Stretching zero-point energy of 1-methylcyclopenta-1,3-diene

Consider the 8 bonds to hydrogen of 1-methylcyclopenta-1,3-diene (SMILES CC1=CC=CC1), leaving out all other motion: 1 and 2 are C–H (1.105 Å, a = 1.96 Å⁻¹); 3 is C–H (1.100 Å, a = 1.93 Å⁻¹); 4 is C–H (1.092 Å, a = 1.91 Å⁻¹); 5 is C–H (1.092 Å, a = 1.91 Å⁻¹); 6 is C–H (1.091 Å, a = 1.91 Å⁻¹); 7 and 8 are C–H (1.107 Å, a = 1.95 Å⁻¹). With Δrᵢ a bond's extension and aᵢ its Morse parameter, let xᵢ = aᵢΔrᵢ ∈ ℝ, pᵢ = −i∂/∂xᵢ and yᵢ = 1 − exp(−xᵢ). Wilson's kinetic matrix and B3LYP/def2-SVP force constants, rounded and without couplings under 0.4%, give symmetric matrices g and f. In cm⁻¹, H = p·gp + y·fy, with

p·gp = 69.7(p₁² + p₂²) + 67.5p₃² + 66.1(p₄² + p₅² + p₆²) + 68.9(p₇² + p₈²) − 3p₁p₂ − 3.2(p₁p₃ + p₂p₃) − 2.9p₇p₈,
y·fy = 33600(y₁² + y₂²) + 35900y₃² + 38800y₄² + 38900y₅² + 39200y₆² + 33700(y₇² + y₈²) + 590y₁y₂ + 330(y₁y₃ + y₂y₃) + 600y₇y₈.

Bound its lowest eigenvalue E. All claims are about this model, not about experiment.

Bounds, including any figure marked "at least", are rounded outwards (lower ones down, upper ones up); within lower bounds, ε and d·η/2 are rounded up, and the bonds' energies down. The percentages below come from the printed numbers.

Uncoupled, each bond would be a Morse oscillator with energy √(gᵢᵢfᵢᵢ) − gᵢᵢ/4, in all 2·1512.9083 + 1539.8042 + 1584.9368 + 1586.9992 + 1593.1706 + 2·1506.5630 = 12343.8534. Since |2gᵢⱼpᵢpⱼ| ≤ ε(gᵢᵢpᵢ² + gⱼⱼpⱼ²) for ε = |gᵢⱼ|/√(gᵢᵢgⱼⱼ), and likewise for f, paying for the cross terms leaves the shares (0.954, 0.954, 0.952, 1, 1, 1, 0.978, 0.978) of the gᵢᵢ and (0.986, 0.986, 0.99, 1, 1, 1, 0.991, 0.991) of the fᵢᵢ. So E ≥ 2·1467.59 + 1495.18 + 1584.93 + 1586.99 + 1593.17 + 2·1483.29 = 12162.03, and with one quantum in bond 1 the next level is at least 14997.49.

Completing a square with any vector field F(x) gives p·gp ≥ div F − F·g⁻¹F. Take F = N(y − η) for a matrix N with diagonal d, so that div F = Σdᵢ(1 − yᵢ), and put η = f⁻¹d/2. What remains is a quadratic form, and

E ≥ tr N − d·η/2 whenever f − Nᵀg⁻¹N ⪰ 0.

For N = diag(1505.6, 1505.6, 1527.3, 1601.4, 1603.5, 1609.6, 1514.3, 1514.3) that matrix has the pivots 1040, 872, 2.63, 3.00, 1.18, 4.66, 404, 5.78, and E ≥ 12381.6 − 132.67. The choice N = √(gf) makes the matrix vanish. Its trace is half the sum of the harmonic frequencies 3021.7, 3028.7, 3065.7, 3079.8, 3131.2, 3202.9, 3207.0, 3219.4, which before their rounding is at least 12478.2938. It has d = (1530.00, 1530.00, 1556.37, 1601.46, 1603.52, 1609.70, 1523.62, 1523.62) and η = (0.0225, 0.0225, 0.0215, 0.0206, 0.0206, 0.0205, 0.0224, 0.0224), whose unrounded values give d·η/2 ≤ 134.7929.

From above, take the product of exp(−bᵢ(1 − mᵢ)xᵢ + bᵢyᵢ), with b = (21.96, 21.96, 23.06, 24.23, 24.26, 24.35, 22.12, 22.12) and means ⟨y⟩ = m = (0.0225, 0.0225, 0.0215, 0.0206, 0.0206, 0.0205, 0.0224, 0.0224). Its energy is 6105.50 (kinetic) + 6104.49 (variances) + 134.80 (m·fm). Ritz's method multiplies it by polynomials in y. Each distance below is to the best opposite bound, 12343.510862 or 12343.510864, relative to the anharmonic correction 134.7929.

method | bound | distance | time
N diagonal | ≥ 12248.93 | 70% | 30 ms
N on bonds that meet (16 entries) | ≥ 12343.5009 | 0.0074% | 30 ms
N full (64 entries) | ≥ 12343.5009 | 0.0074% | 10 ms
degree 0 (1 function) | ≤ 12344.8 | 0.96% | 40 ms
degree 2 (45 functions) | ≤ 12343.531 | 0.015% | 50 ms
degree 4 (495 functions) | ≤ 12343.510895 | 2.4×10⁻⁵% | 60 ms
degree 6 (3003 functions) | ≤ 12343.510864 | 1.5×10⁻⁶% | 100 ms

Temple's inequality, with the variance 0.002134 at degree 6 and the next level's bound 14997.49, gives E ≥ 12343.510862. That beats the full N. So 12343.510862 ≤ E ≤ 12343.510864 for 1-methylcyclopenta-1,3-diene, and the uncoupled value is too high by at least 0.34.

Forcing some entries of N to zero, and maximizing its trace again, shows what the 5 kinds of pair with the largest |NᵢⱼNⱼᵢ| are worth; the loss is the fall in the lower bound. Couplings are relative to the geometric mean of the diagonal, and the correlation of the y's is the Ritz state's.

pairs | bonds | in g | in f | correlation | loss
(1,3) (2,3) | C–H, C–H | −0.023 | 0.005 | −0.014 | 40
(1,2) | C–H, C–H | −0.022 | 0.009 | −0.015 | 19
(7,8) | C–H, C–H | −0.021 | 0.009 | −0.015 | 18
(1,4) (2,4) | C–H, C–H | 0 | 0 | 0.000 | <0.3
(1,5) (2,5) | C–H, C–H | 0 | 0 | 0.000 | <0.3

For other masses, recalculate the full N, and the Ritz value at degree 6 with b and m adapted to the new g. A deuteron on bond 1 makes g₁₁ = 37.6 and 11944.810 ≤ E ≤ 11944.821. A deuteron on bond 3 makes g₃₃ = 36.37 and 11936.916 ≤ E ≤ 11936.928. A deuteron on bond 4 makes g₄₄ = 35.61 and 11925.105 ≤ E ≤ 11925.116. A deuteron on bond 5 makes g₅₅ = 35.61 and 11924.556 ≤ E ≤ 11924.567. A deuteron on bond 6 makes g₆₆ = 35.61 and 11922.915 ≤ E ≤ 11922.925. A deuteron on bond 7 makes g₇₇ = 37.12 and 11945.920 ≤ E ≤ 11945.931. In this model deuterium therefore prefers bond 6 (C–H), by at least 1.6 cm⁻¹.

Gaps and ratios use the printed bounds unless stated. Intermediate decimals and uncertified values are each rounded from full precision. The final lower bound is from Temple's inequality.